Relaxation rate of a birth–death process with pairwise autocatalysis

A count n = 0, 1, 2, … rises by one at rate b(n) = 2 + 0.2n(n − 1) (inflow + pairwise autocatalysis) and falls by one at rate d(n) = 0.05n(n − 1)(n − 2) + 0.2n(n + 5) (three-body loss + recombination with an excess partner). Bound the generator's gap Δ, with no cut-off on n.

Bounds are rounded outwards (lower ones down, upper ones up), and the constant B in Hardy's inequality is rounded up. Percentages come from the printed bounds.

For any observable f, the differences f(n+1) − f(n) decay under a tridiagonal matrix whose row n is −d(n), a(n) = b(n) + d(n+1), −b(n+1). Constants drop out, so its lowest level is Δ. A positive trial vector with successive ratios v(n) gives Chen's Barta-type bound Δ ≥ inf κ(n), κ = a(n) − d(n)/v(n−1) − b(n+1)v(n).
With v = 1, κ = 0.15n² − 0.15n + 1.2, and runs 1.2, 1.2, 1.5, 2.1, 3, 4.2, …. Its least value is at n = 0, so Δ ≥ 6/5.

From π(n+1)/π(n) = b(n)/d(n+1), the equilibrium π runs 0.2112, 0.3520, 0.2514, 0.1183, 0.0451, 0.0153, 0.0048, …, with median 1. Hardy's inequality gives Δ ≥ 1/(4B), where B is the largest product of a tail's probability and the resistance Σ1/(πb) between it and the median. From the unrounded π, the largest on each side are 1/b(0) = 1/2 for n = 0 and 0.437 × 1.42 for n ≥ 2. So Δ ≥ 1/(4 × 0.621) ≥ 0.402.

To force κ ≥ x, take p(n) = b(n+1)v(n) from the pivots p(n) = a(n) − x − b(n)d(n)/p(n−1):
n | b | d | a | p at x = 1.51, rounded down | at 1.52, up
0 | 2 | 0 | 3.2 | 1.69 | 1.68
1 | 2 | 1.2 | 4.8 | 1.869 | 1.852
2 | 2.4 | 2.8 | 7.5 | 2.394 | 2.352
3 | 3.2 | 5.1 | 11.6 | 3.272 | 3.142
4 | 4.4 | 8.4 | 17.4 | 4.594 | 4.117
5 | 6 | 13 | 25.2 | 6.711 | 4.735
6 | 8 | 19.2 | 35.3 | 10.9 | 1.341
7 | 10.4 | 27.3 | 48 | – | −165.2
As p(6) ≥ b(7), continue with v = 1. Then κ(7 + j) − 1.51 ≥ 0.15j² + 1.95j + 5.99 ≥ 0, so Δ ≥ 1.51. The pivot −165.2 shows that a finite block has a level at or below 1.52, so Δ ≤ 1.52.

The same two tests, with x optimized:
pivots kept | tail v | Δ ≥ | Δ ≤ | width over the best upper bound | seconds
2 | 1 | 1.19 | 2.26 | 71% | 0.03
3 | 1 | 1.29 | 1.85 | 37% | 0.04
5 | 1 | 1.475 | 1.568 | 6.1% | 0.04
7 | 1 | 1.5112 | 1.5204 | 0.61% | 0.04
9 | 1 | 1.51439 | 1.51503 | 0.042% | 0.03
10 | 1 | 1.51454 | 1.51470 | 0.011% | 0.04
12 | 1 | 1.51458 | 1.51460 | 0.0013% | 0.03

So 1.51458 ≤ Δ ≤ 1.51460, a width of 0.0013% of the upper bound. Hardy reaches 27% of that bound, and v = 1 reaches 79%. The test function n has ⟨b⟩/Var n ≈ 2.4585/1.5242, about 1.06 times that bound (uncertified).